A particle in a wavy disc with the harmonics 1 and 2

A hard wall follows (0.6ρ cos t, ρ sin t), with ρ = 1 + 0.4 cos t + 0.1 cos 2t. Bound the lowest eigenvalue λ of the continuum −∇² inside.

Bounds, including those on the sums u and v, are rounded outwards (lower ones down, upper ones up). Percentages come from the printed bounds.

The area is 0.651π, so Faber–Krahn gives λ ≥ 8.883. In polar coordinates, these two sums solve −∇²ψ = k²ψ exactly, for k = 3.06 and 3.12:

u = J₀(3.06r) + 1.1 J₁(3.06r) cos θ − 0.39 J₂(3.06r) cos 2θ − 0.37 J₃(3.06r) cos 3θ
v = J₀(3.12r) + 1.1 J₁(3.12r) cos θ − 0.34 J₂(3.12r) cos 2θ − 0.37 J₃(3.12r) cos 3θ

Along the part of the wall that symmetry doesn't repeat, with each term rounded to three decimals and left out if that gives zero:

t | r, θ | u on the wall | v on the wall
0° | 0.900, 0.0° | −0.166 + 0.467 − 0.185 − 0.098 = 0.018 | −0.188 + 0.448 − 0.163 − 0.101 = −0.004
15° | 0.935, 24.1° | −0.209 + 0.391 − 0.125 − 0.032 = 0.025 | −0.231 + 0.371 − 0.110 − 0.033 = −0.003
30° | 1.007, 43.9° | −0.286 + 0.244 − 0.007 + 0.080 = 0.031 | −0.304 + 0.226 − 0.006 + 0.082 = −0.002
45° | 1.058, 59.0° | −0.330 + 0.139 + 0.088 + 0.129 = 0.026 | −0.344 + 0.125 + 0.076 + 0.133 = −0.010
60° | 1.054, 70.9° | −0.327 + 0.090 + 0.148 + 0.108 = 0.019 | −0.342 + 0.081 + 0.128 + 0.111 = −0.022
75° | 0.995, 80.9° | −0.275 + 0.056 + 0.180 + 0.054 = 0.015 | −0.293 + 0.052 + 0.157 + 0.056 = −0.028
90° | 0.900, 90.0° | −0.166 + 0.185 = 0.019 | −0.188 + 0.163 = −0.025
105° | 0.792, 99.1° | −0.010 − 0.090 + 0.161 − 0.035 = 0.026 | −0.034 − 0.088 + 0.143 − 0.036 = −0.015
120° | 0.687, 109.1° | 0.165 − 0.204 + 0.115 − 0.045 = 0.031 | 0.141 − 0.203 + 0.103 − 0.048 = −0.007
135° | 0.591, 121.0° | 0.334 − 0.329 + 0.057 − 0.037 = 0.025 | 0.314 − 0.329 + 0.051 − 0.039 = −0.003
150° | 0.507, 136.1° | 0.482 − 0.448 − 0.004 − 0.016 = 0.014 | 0.465 − 0.450 − 0.003 − 0.017 = −0.005
165° | 0.444, 155.9° | 0.588 − 0.537 − 0.051 + 0.005 = 0.005 | 0.574 − 0.542 − 0.046 + 0.006 = −0.008
180° | 0.420, 180.0° | 0.628 − 0.571 − 0.070 + 0.015 = 0.002 | 0.615 − 0.577 − 0.063 + 0.016 = −0.009

A fine grid with a bound on the second derivative proves u ≥ 0.0018 and v ≤ −0.0019 on the whole wall. As v(0) = 1, a nodal domain of v lies inside, so λ ≤ 3.12² = 9.7344. If u were negative somewhere inside, that nodal domain would have the level 3.06², and so by Faber–Krahn an area of at least 0.6176π. For r ≤ 0.2, |Jₘ(x)| ≤ (x/2)ᵐ/m! gives u ≥ J₀(0.612) − 0.357 > 0. The remaining area 0.611π is too small. So u is positive, and by Barta λ ≥ 3.06² = 9.3636. Linear programs for the coefficients, which must leave a margin for the gaps in the grid, give:

highest order | lower | upper | gap/upper | time
0 | 5.11 | none found | – | 0.2 s
1 | 6.9 | 12.0 | 43% | 0.3 s
2 | 8.7 | 10.7 | 19% | 0.3 s
4 | 9.600 | 9.648 | 0.50% | 0.5 s
7 | 9.616 | 9.632 | 0.17% | 0.7 s
11 | 9.6223 | 9.6256 | 0.034% | 1.3 s

The best lower bound, 9.6223, beats Faber–Krahn by 8.3%.